Rotational levels of ³²S¹H⁻ up to J = 20

For the ¹Σ⁺ state of ³²S¹H⁻, let ρ = r/(1.345 Å) > 0 be the scaled bond length and z = 1 − 1/ρ. At rotational quantum number J, in cm⁻¹,

H_J = 9.538(−d²/dρ² + J(J + 1)/ρ²) + V, V = 185800z² − 77000z³ − 190000z⁴ − 143000z⁵ + 880000z⁶.

The constant B = 9.538 belongs to the reduced mass 0.97703 u. V was fitted to CCSD(T)/def2-TZVPPD energies from 1.08 to 1.90 Å (rms error 10 cm⁻¹ about its unrounded minimum) and made to keep a single well outside that range; the rounded numbers define H_J.

Bound the lowest eigenvalue E(J) for J ≤ 20, and the rotational constant B₀ = 9.538⟨1/ρ²⟩ of the J = 0 state. All claims are about this model, not about experiment.

Bounds, including the coefficients of linear ones, the range of B₀'s percentage change and any figure marked "at least", are rounded outwards (lower ones down, upper ones up). Gaps and percentages come from the printed numbers.

By Sturm's theorem V ≥ 135650z² for all z < 1. The right side is Kratzer's potential, 135650/ρ² − 271300/ρ + 135650. Its 1/ρ² term joins the centrifugal one, leaving a Coulomb problem at any J. With g = 135650/9.538 = 14222.0591 and n = ½ + √(g + (J + ½)²),

E(J) ≥ 135650·(1 − g/n²).

At J = 0, n = 119.757323 and E ≥ 1132; at J = 20, n = 121.505410 and E ≥ 4975. The curve 135000z², also under V and with its own g = 14153.9107, gives a lower bound β on the next level when n is raised by 1.

Trial functions ρ^p exp(−bρ) have rational moments. For J = 0 take p = 138.3 and b = 137, so that (276.6 − k)⟨zᵏ⁺¹⟩ = (2.6 − 2k)⟨zᵏ⟩ + k⟨zᵏ⁻¹⟩ and ⟨z⟩ = 0.00940, ⟨z²⟩ = 0.00364891, ⟨z³⟩ = 4.986×10⁻⁵, ⟨z⁴⟩ = 3.939×10⁻⁵, ⟨z⁵⟩ = −4.87×10⁻⁸ and ⟨z⁶⟩ = 7.26×10⁻⁷. The kinetic energy is 9.538·137²/275.6 = 649.560 and ⟨V⟩ = 677.968 − 3.839 − 7.484 + 0.007 + 0.639. The sum ε, rounded up below, is an upper bound, and with the variance σ² Temple's lower bound is ε − σ²/(β − ε).

J | Kratzer's bound | p | b | ε | σ² | β | Temple's bound
0 | 1132 | 138.3 | 137 | 1316.86 | 1940 | 3343 | 1315.89
5 | 1414 | 138.5 | 137 | 1598.17 | 1910 | 3618 | 1597.21
10 | 2160 | 139.1 | 137 | 2344.03 | 1840 | 4345 | 2343.10
15 | 3355 | 138 | 135 | 3542.77 | 2120 | 5511 | 3541.69
20 | 4975 | 138.3 | 134 | 5175.74 | 2110 | 7091 | 5174.63

At J = 20 the gap between the bounds, relative to the rotational energy 3859, is 5.2% with Kratzer's curve (300 ms) and 0.029% with Temple's (60 ms, given β). Mixing in the powers ρ^(p−2) to ρ^(p+2) gives [5175.43782, 5175.43865], or 2.2×10⁻⁵% (4 ms, given β, p and b), and with ρ^(p−4) to ρ^(p+4) the gap is 5.2×10⁻⁷% (5 ms). Those nine functions give 1316.60652 ≤ E(0) ≤ 1316.60654, 1597.91403 ≤ E(5) ≤ 1597.91404, 2343.76119 ≤ E(10) ≤ 2343.76121, 3542.49311 ≤ E(15) ≤ 3542.49312 and 5175.43852 ≤ E(20) ≤ 5175.43854.

H_J is linear in λ = J(J + 1), so E is a minimum of linear functions and concave in λ. It lies above the chord from λ = 0 to 420, and below the line given by the J = 0 trial function, whose ⟨1/ρ²⟩ is 274²/(276.6·275.6). For all 21 values of J at once,

1316.6 + 9.18769λ ≤ E(J) ≤ 1316.86 + 9.3935λ.

At J = 10 (λ = 110) this reads 2327.2459 ≤ E ≤ 2350.145. The chord loses 17 there, against 180 for Kratzer's curve.

B₀ is the slope at λ = 0, so it lies between the slopes of the chords on either side. The operator is just as well defined for the unphysical λ = ±¼. Thirteen functions give E ≥ 1314.258589 at λ = −¼, E ≤ 1316.606532 at 0 and E ≥ 1318.954410 at ¼, so 9.39151 ≤ B₀ ≤ 9.39178. Zero-point motion thus changes the rotational constant of ³²S¹H⁻ by −1.536% to −1.533%. Dunham's first-order estimate, with ω = 2√(9.538·185800) and a₁ = −77000/185800 − 2, is B + 3B²(1 + a₁)/ω = 9.39301, too high by at least 0.0012.

Concavity also makes the rigid rotor E(0) + B₀λ an upper bound. Its certified excess, beside the usual centrifugal estimate (9.538²/185800)λ², is:

J | excess | estimate
5 | [0.4377, 0.4460] | 0.44067
10 | [5.911, 5.942] | 5.9245
15 | [28.075, 28.141] | 28.2027
20 | [85.60, 85.72] | 86.371

At J = 20 the estimate is too high by at least 0.65.

Gaps and ratios use the printed bounds unless stated. Intermediate decimals and uncertified values are each rounded from full precision.